A two-dimensional donor in a disc with a magnetic field, a flux line and a Robin wall: local-energy bounds

In effective atomic units, H = ½(−i∇ + A)² − 1/r acts in the 2D continuum region r < 3, with ∂ψ/∂r = −ψ at r = 3. The vector potential A_φ = ½r + (1/3)/r describes a uniform field B = 1 and a line of 1/3 flux quanta at the centre. States go as e^(imφ). The wave function is regular at r = 0. Bound E, the lowest level with m = −3, from both sides. Levels are counted within that sector.

Bounds are rounded outwards (lower ones down, upper ones up). Gaps come from the printed numbers.

Here ½(m/r + A_φ)² = (32/9)/r² − 4/3 + 0.125r², so the kinetic energy has angular momentum 8/3.

Put r = 3x and write the radial function as r^(8/3) f(x). On 0 < x < 1,
  Hf = [−12x f″ − 76f′ − (72 + 288x − 243x³)f]/(216x).
The boundary condition is f′(1) = −(17/3)f(1). If f > 0 inside, E lies between the extremes of the local energy e = Hf/f (Barta). For e to stay finite, f needs f′(0) = −(18/19)f(0) (the cusp).

For f = a₀ + a₁x + a₂x² that means 18a₀ + 19a₁ = 0 and 17a₀ + 20a₁ + 23a₂ = 0, so f = 437 − 414x + 37x². Then e = (−102560 + 116568x + 95535x² − 100602x³ + 8991x⁴)/(94392 − 89424x + 7992x²), which is least at x = 0 and greatest at x = 1, so −1.09 ≤ E ≤ 1.39.

Degree 3 allows:
  f = 38 − 36x − 16x² + 17x³,
  f′ = −36 − 32x + 51x²,
  f″ = −32 + 102x,
  216x·Hf = −5536x + 6420x² + 12618x³ − 13644x⁴ − 3888x⁵ + 4131x⁶,
  e = (−5536 + 6420x + 12618x² − 13644x³ − 3888x⁴ + 4131x⁵)/(8208 − 7776x − 3456x² + 3672x³).
Expand both polynomials in x^j(1 − x)^(5 − j):
j | numerator | denominator | ratio
0 | −5536 | 8208 | −0.67
1 | −21260 | 33264 | −0.64
2 | −17062 | 47520 | −0.36
3 | 7370 | 28728 | 0.26
4 | 4678 | 6912 | 0.68
5 | 101 | 648 | 0.16
The denominators are positive, so f has no other zero and e is a weighted mean of the ratios. Rows 0 and 4, rounded outwards, prove −0.68 ≤ E ≤ 0.68. Subdivision sharpens that to −0.68 ≤ E ≤ 0.38, with e least at x = 0.

Degree 4 does better:
  f = 57 − 54x − 78x² + 119x³ − 41x⁴,
  f′ = −54 − 156x + 357x² − 164x³,
  f″ = −156 + 714x − 492x²,
  216x·Hf = 1200x − 14532x² + 46115x³ − 44442x⁴ − 7146x⁵ + 28917x⁶ − 9963x⁷,
  e = (1200 − 14532x + 46115x² − 44442x³ − 7146x⁴ + 28917x⁵ − 9963x⁶)/(12312 − 11664x − 16848x² + 25704x³ − 8856x⁴).
Expand both polynomials in x^j(1 − x)^(6 − j):
j | numerator | denominator | ratio
0 | 1200 | 12312 | 0.097
1 | −7332 | 62208 | −0.118
2 | −8545 | 109512 | −0.078
3 | 18698 | 87912 | 0.213
4 | 8898 | 35208 | 0.253
5 | 299 | 7560 | 0.040
6 | 149 | 648 | 0.230
Rows 1 and 4 prove −0.118 ≤ E ≤ 0.253. Subdivision sharpens that to −0.029 ≤ E ≤ 0.230, with e least near x = 0.26.

The next level in the sector is Δ ≈ 1.98 higher. Polynomials fitted to flatten e about a numerical solution's energy, checked exactly, give:
degree | lower | upper | gap/Δ | seconds
4 | 0.05 | 0.21 | 0.081 | 0.007
6 | 0.115 | 0.134 | 0.0096 | 0.01
8 | 0.1240 | 0.1252 | 6.1e-4 | 0.02
10 | 0.124583 | 0.124630 | 2.4e-5 | 0.02
13 | 0.124606595 | 0.124606672 | 3.9e-8 | 0.03

At E ≈ 0.1246 the eigenfunction's series begins 1 − 0.947x − 1.40x² + 1.33x³ + 1.31x⁴, and f/57 begins 1 − 0.947x − 1.37x² + 2.09x³ − 0.719x⁴. The printed f of degree 4 has ⟨r⟩ ≈ 2.190, against 2.167 for the eigenfunction (both uncertified). Its bounds are 0.13 Δ apart, while its mean energy is only 5.7e-4 Δ above E (from unrounded values).

The sector's lowest level of H + g/r is concave in g, with slope ⟨1/r⟩. Local-energy bounds put it above 0.17358 at g = 0.1, above 0.07544 at g = −0.1 and below 0.12461 at g = 0. The two chords give 0.4897 ≤ ⟨1/r⟩ ≤ 0.4917.